Bosons with frustrated hopping on the anisotropic triangular lattice at filling 1

Each site of the infinite anisotropic triangular lattice (parallel chains, joined by zigzag bonds) holds any number of bosons, n = b†b. A site has 2 chain bonds and 4 zigzag bonds.
H = Σ_chain K_ij + ¼ Σ_zigzag K_ij + Σ u_i, with K_ij = b_i†b_j + h.c. and u = (3/2)n(n − 1).
Bound e, the lowest energy per site at mean density ⟨n⟩ = 1.

Bounds and percentage ranges are rounded outwards (lower ends down, upper ends up). Gaps and other percentages come from the printed numbers.

Anderson's bound writes H as a sum of overlapping cluster Hamiltonians h, each at least its lowest level. A chemical potential handles the density: replacing u by v = u + 0.3n shifts e by 0.3. Each h conserves N = Σ n, so small N can be diagonalized (levels at or near the minimum are rounded down, to certified floors). For the tail of large N, h is bounded by a sum of one-site floors, since ±K_ij ≤ n_i + n_j.
A chain bond has h = K₁₂ + (1/3)(v₁ + v₂). On |0, 2⟩, |1, 1⟩, |2, 0⟩ it is [1.2, √2, 0; √2, 0.2, √2; 0, √2, 1.2]. For N = 0…4 the lowest levels are 0, −0.9, −1.3616, −1.346, −0.847. For whole n the floor is 0.5n² − 1.4n ≥ n − 2.8 on each end, so h ≥ N − 5.6, which is at least −0.6 from N = 5 on.
A zigzag bond has 1/4 times the h of a chain bond.
So e ≥ −0.3 − 1.3616 + 2 × (−0.3404) ≥ −2.343.

Trial states bound e from above. The best Gutzwiller product of one-site states that was found has probabilities P(0), P(1), … ≈ 0.228, 0.563, 0.190, 0.018, 0.001, <0.001, … with |⟨b⟩| = 0.93; its phases are optimized over a 2-site cell. From its unrounded amplitudes, on-site energy 0.7422 and hopping −1.7257 give e ≤ −0.983. Products of clusters of 2 sites, holding 1/2 of the chain bonds, give −1.023. Those of 3 sites, holding 2/3 of the chain bonds, give −1.044. Those of 4 sites, holding 3/4 of the chain bonds, give −1.057.

In the table, a cluster's bonds first have equal weights within a class, each with its share of its ends. Then each u, n and bond gets its own weight. The chemical potential is optimized for every entry. Sectors up to the listed N are certified one by one. An asterisk means that the tail's floor is reached, so a higher N could do better. Gaps from the reweighted bounds to −1.057 are relative to T = 1.74, the size of the hopping energy in the cluster product.
clusters | sites | N ≤ | states in the largest sector | e ≥ (equal) | e ≥ (reweighted) | gap | seconds
bonds | 2, 2 | 24 | 25 | −2.343 | −2.343 | 74% | 0.3
pairs of adjacent bonds of one class | 3, 3 | 8 | 45 | −2.179 | −2.172 | 64% | 0.3
triangles | 3 | 16 | 153 | −1.515 | −1.442* | 22% | 1
two triangles on one bond | 4, 4 | 21 | 2024 | −1.523 | −1.426* | 21% | 31

For the two triangles on one bond, leaving the weights of n, of u or of the bonds unoptimized gives −1.426, −1.464 or −1.479. With all weights free, also making equivalent sites agree on every P(n) up to n = 4 adds nothing visible. Thus −1.426 ≤ e ≤ −1.057, and the Gutzwiller bound is too high by 4.2% to 26% of T.

With the hopping scaled by s, using reweighted two triangles on one bond:
s | e ≥ | Gutzwiller e ≤ | its largest |⟨b⟩|
1/4 | −0.162 (limited by the tail) | 0.000 | 0
1/2 | −0.521 (limited by the tail) | −0.201 | 0.80
3/4 | −0.957 (limited by the tail) | −0.566 | 0.89
5/4 | −1.910 (limited by the tail) | −1.424 | 0.95
3/2 | −2.404 (limited by the tail) | −1.880 | 0.96
2 | −3.405 (limited by the tail) | −2.817 | 0.97
As e is concave in s, the true hopping energy at s = 1 is at least (−3.405 + 1.057)/1 = −2.348 and at most (−1.057 + 0.162)/0.75 < −1.193.